Exact dimer ground states of a spin-(½, ½, 3/2, 3/2) chain with two dimers per cell

Each cell n ∈ ℤ has spins aₙ, bₙ, cₙ and dₙ of lengths ½, ½, 3/2 and 3/2 (ħ = 1), in that order. With Tₙ = aₙ + bₙ and Uₙ = cₙ + dₙ,

H = D + λV, D = Σₙ [0.5 Tₙ² + 0.5 Uₙ²], V = Σₙ [bₙ·Uₙ − aₙ₊₁·Uₙ + bₙ₊₁·Uₙ].

Singlets on these dimers have energy 0. Bracket the range −λ₋ ≤ λ ≤ λ₊ in which no state is lower.

Bounds are rounded outwards (lower ones down, upper ones up), but values after ≈ are rounded to the nearest. Percentages come from the printed bounds.

If C is a spin, or a sum of spins, outside a dimer of total spin T, and has length at most ℓ, then −r T²/2 ≤ C·T ≤ ℓ T²/2, with r = 1 for ℓ = ½ and ℓ + 1 otherwise, the triplet being the worst case. H ≥ 0 as long as each dimer's term in D pays for its terms in λV.

For λ > 0, the terms of V, grouped by dimer, obey (bₙ + bₙ₊₁)·Uₙ − aₙ₊₁·Uₙ ≥ −(2 + 1/2) Uₙ²/2, so λ₊ ≥ 2/5. H is also the sum of the translates of

0.5 T₂² + 0.5 U₁² + λ[b₁·U₁ − a₂·U₁ + b₂·U₁],

which on b₁…b₂ first turns negative at |λ| = 0.5824 for total spin ½, 0.8840 for 3/2, 1.1926 for 5/2 and 2.7628 for 7/2 (and no sooner for any other), so λ₊ ≥ 0.582.

Any state with ⟨λV⟩ < 0 wins once |λ| > ⟨D⟩/|⟨V⟩|. Trial states that gained little or nothing are left out. As a product state that repeats every cell, couple d₁ + c₂ (spin 3) with b₂ to total spin 5/2, pointing up, so that, for example, ⟨d₁·b₂⟩ = −1, ⟨dᶻ₁⟩ = 10/7 and ⟨bᶻ₂⟩ = −5/14; point a₁ up. Per cell this has ⟨D⟩ = 1247/196 and ⟨V⟩ = −218/49, so λ₊ ≤ 1247/872 ≈ 1.4300. The best state of a finite run, with singlets elsewhere, gives λ₊ ≤ 1 on c₁…b₂ (total spin 1) and 0.7863 on a₁…b₂ (1). Matrix-product states of bond dimension χ give λ₊ ≤ 1.3458/1.7879 ≤ 0.7528 (χ = 8). Sharing each term among its copies in a cluster, equally or optimally, gives these lower bounds on λ₊:

best cluster tried of each length | equal shares | optimized | short of 0.7528 by | time
b₁…b₂ | 0.582 | 0.582 | 23% | 0.02 s
c₁…d₂ | 0.612 | 0.733 | 2.6% | 0.06 s
c₁…a₃ | 0.737 | 0.740 | 1.7% | 0.1 s
c₁…b₃ | 0.565 | 0.7428 | 1.3% | 0.6 s
b₁…b₃ | 0.582 | 0.7428 | 1.3% | 3 s

So 0.7428 ≤ λ₊ ≤ 0.7528. The lower bound comes from the row c₁…b₃, and the upper from the state with χ = 8, by separate certificates that are not printed.

For λ < 0, the terms of −V, grouped by dimer, obey aₙ₊₁·Uₙ − (bₙ + bₙ₊₁)·Uₙ ≥ −(1 + 1) Uₙ²/2, so λ₋ ≥ 1/2. H is also the sum of the translates of

0.5 T₂² + 0.5 U₁² + λ[b₁·U₁ − a₂·U₁ + b₂·U₁],

which on b₁…b₂ first turns negative at |λ| = 1.6936 for total spin ½, 0.7415 for 3/2, 1.0110 for 5/2 and 1.3117 for 7/2 (and no sooner for any other), so λ₋ ≥ 0.741.

As a product state that repeats every cell, couple c₁ + d₁ (spin 3) with a₂ to total spin 5/2, pointing up, so that, for example, ⟨c₁·a₂⟩ = −1, ⟨cᶻ₁⟩ = 10/7 and ⟨aᶻ₂⟩ = −5/14; point b₁ up. Per cell this has ⟨D⟩ = 46/7 and ⟨V⟩ = 34/7, so λ₋ ≤ 23/17 ≈ 1.3529. Finite runs give λ₋ ≤ 1 on c₁…b₂ (total spin 1) and 0.8535 on a₁…b₂ (1). Matrix-product states give λ₋ ≤ 1.3674/1.7499 ≤ 0.7815 (χ = 4) and 1.3325/1.7274 ≤ 0.7714 (χ = 8). Clusters give these lower bounds on λ₋:

best cluster tried of each length | equal shares | optimized | short of 0.7714 by | time
b₁…b₂ | 0.741 | 0.741 | 3.9% | 0.01 s
c₁…d₂ | 0.612 | 0.752 | 2.5% | 0.05 s
c₁…a₃ | 0.701 | 0.754 | 2.3% | 0.1 s
c₁…b₃ | 0.687 | 0.7641 | 0.95% | 0.5 s
b₁…b₃ | 0.741 | 0.7642 | 0.93% | 3 s

So 0.7642 ≤ λ₋ ≤ 0.7714. The lower bound comes from the row b₁…b₃, and the upper from the state with χ = 8, by separate certificates that are not printed.